Boundary terms in a cluster bound for the infinite-U Hubbard model on the diamond lattice at n = 2/3

Spin-½ electrons move on an infinite three-dimensional lattice with sites A and B in each cell, and the operators c are projected so that no site is doubly occupied. Each cell's bonds, with the far end's cell offset in brackets, are A–B, B–A(1,0,0), B–A(0,1,0), B–A(0,0,1). Each site has four bonds.

  H = −Σ_bonds t T_ij,

with T_ij = Σ_σ (c†_iσ c_jσ + h.c.) and n_i = n_i↑ + n_i↓. Here t = 1. There are n = 2/3 electrons per site, or 4/3 per cell, and e is the ground-state energy per site.

Take the cluster A011 B011 A012 A021 B101 B110 A111 B111, with sites numbered 1 to 8 in that order. Sites are named by position, so B100 is site B of cell (1,0,0). Which equalities between the means of equivalent operators raise its lower bound on e most, starting from equal weights?

Bounds are rounded outwards (lower ones down, upper ones up). Gaps and percentages come from the printed numbers.

Averaging a ground state over the lattice's symmetries keeps its energy and gives equivalent terms equal means. All sites are equivalent. So if a cluster operator h has the same total coefficient, for each type of term, as one cell of H − μ Σ n_i, then 2e − (4/3)μ = ⟨h⟩, which is at least the lowest level λ of h over all sectors of particle number and Sᶻ. Each bound has its own best μ, and a cluster's means refer to a mixture of the lowest states of h with the right density. The cluster has the bonds 12 23 24 27 57 67 78. Equal weights give
  h = −(4/7)(T_12 + T_23 + T_24 + T_27 + T_57 + T_67 + T_78) − μ[0.25(n_1 + n_2 + n_3 + n_4 + n_5 + n_6 + n_7 + n_8)],
and e ≥ −1.0869 at μ ≈ 0.59. The largest sector has 560 states. Some of the means that should agree are (uncertified)
  T_12 0.582, T_27 0.311;
  n_1 0.721, n_2 0.504.

Upper bounds come from trial states. Uncorrelated sites, filled at random, have energy 0. A Fermi sea with one fixed spin direction on each site (a net spin of 0.33 per site) gives e ≤ −0.7570. Separate rods holding 3/4 of the bonds, in matrix-product states of bond dimension 50, give e ≤ −0.6714. A gap is the distance from a lower bound to −0.7570, relative to the energy 0.7570 gained over the uncorrelated sites.

If operators F and G are equivalent in the lattice, a multiple of F − G may be added to h, and the best one forces ⟨F⟩ = ⟨G⟩. Below, operators are averaged over the permutations generated by (6 8), (5 6), (3 4), (1 3) and (1 5)(2 7)(3 6)(4 8). We write S_i for the spin at i and S_ij = ½ c†_i σ c_j + h.c. (σ being the Pauli matrices). For the five types of operator whose means disagree most, among simple ones on up to three orbitals, imposing just the most violated relation gives
  T_12 − T_27, with mean 0.271: e ≥ −1.0577;
  n_1 T_23 − n_1 T_27, with mean 0.243: e ≥ −1.0505;
  n_1 − n_2, with mean 0.217: e ≥ −1.0229;
  S_2·S_57 − S_1·S_23, with mean 0.157: e ≥ −1.0839;
  T_13 − T_17, with mean 0.143: e ≥ −1.0841.
Each step below makes such trials and keeps the best, reoptimizing all coefficients. An arrow is a translation, and ~ another symmetry.
step | F | G | their sites | ⟨F⟩, ⟨G⟩ before | both after | lower bound | its rise as a share of the starting gap
1 | n_1 | n_2 | A011 ~ B011 | 0.721, 0.504 | 0.667 | −1.0229 | 19%
2 | S_2·S_17 | S_2·S_13 | B011 A011 A111 ~ B011 A011 A012 | −0.076, −0.245 | −0.108 | −0.9643 | 18%
3 | S_1·S_2 | S_2·S_7 | A011 B011 ~ B011 A111 | 0.050, −0.208 | −0.086 | −0.9412 | 7.0%
4 | n_1 S_3·S_7 | n_1 S_3·S_4 | A011 A012 A111 ~ A011 A012 A021 | −0.002, −0.063 | −0.001 | −0.9371 | 1.2%
5 | n_1 T_34 | n_2 T_56 | A011 A012 A021 ~ B011 B101 B110 | 0.078, 0.028 | 0.058 | −0.9370 | 0.03%
6 | S_2·S_57 | S_1·S_27 | B011 B101 A111 ~ A011 B011 A111 | −0.058, −0.069 | −0.057 | −0.9364 | 0.2%
7 | n_1 T_23 | n_1 T_27 | A011 B011 A012 ~ A011 B011 A111 | 0.359, 0.325 | 0.343 | −0.9356 | 0.2%
8 | n_1 T_27 | n_2 T_57 | A011 B011 A111 ~ B011 B101 A111 | 0.343, 0.331 | 0.332 | −0.9328 | 0.8%
9 | S_1·S_27 | S_1·S_23 | A011 B011 A111 ~ A011 B011 A012 | −0.062, −0.086 | −0.059 | −0.9307 | 0.6%

Steps 2, 3, 4, 5, 6, 7, 8 and 9 bring in operators that h did not contain. Rounded to three decimals, the final certificate, at μ = 1.301, adds to h
  0.552(n_1 − n_2) + 1.864(S_2·S_17 − S_2·S_13) + 1.129(S_1·S_2 − S_2·S_7) + 0.028(n_1 S_3·S_7 − n_1 S_3·S_4) − 0.136(n_1 T_34 − n_2 T_56) + 1.695(S_2·S_57 − S_1·S_27) + 0.997(n_1 T_23 − n_1 T_27) + 1.271(n_1 T_27 − n_2 T_57) + 0.366(S_1·S_27 − S_1·S_23).
With 0, 1, 2, … electrons the lowest levels are about 0.00, −1.80, −3.54, −3.584, −3.596, −3.596, −3.596, −3.596, −3.30. The proved minimum gives e ≥ [−3.5961 + 1.301 × 4/3]/2 ≥ −0.9308. Keeping more decimals of the minimum gives −0.9307.

Optimizing the weights of H's terms imposes 2 relations and gives −0.9854. Whole families add to that:
family | more relations | lower bound | share of that gap closed
+ S_k·S_ij | 5 | −0.9457 | 17%
+ n_k T_ij | 5 | −0.9522 | 15%
+ n_k S_i·S_j | 5 | −0.9624 | 10%
+ T_ij | 1 | −0.9774 | 3.5%
+ S_i·S_j | 2 | −0.9801 | 2.3%
+ n_k n_i n_j | 2 | −0.9805 | 2.1%
+ n_i n_j | 2 | −0.9805 | 2.1%
+ the families on up to two orbitals together | 5 | −0.9727 | 5.6%
+ the families on up to three orbitals together | 22 | −0.9245 | 27%
The single families' largest mismatches at the optimized weights are S_2·S_57 −0.038 against S_1·S_23 −0.134; n_2 T_13 0.148 against n_2 T_17 −0.021; n_1 S_3·S_7 −0.011 against n_2 S_5·S_6 −0.074; T_13 0.229 against T_17 0.058; S_1·S_7 −0.025 against S_1·S_3 −0.115; n_1 n_3 n_7 0.268 against n_1 n_3 n_4 0.238; n_1 n_7 0.438 against n_1 n_3 0.415.
The last row took 2 s from a warm start, and the nine chosen relations reach 96% of its gain over their starting point.

Result: −0.9245 ≤ e ≤ −0.7570, a gap of 22%. The lower bound comes from adding the families on up to three orbitals together, by a separate certificate that is not shown.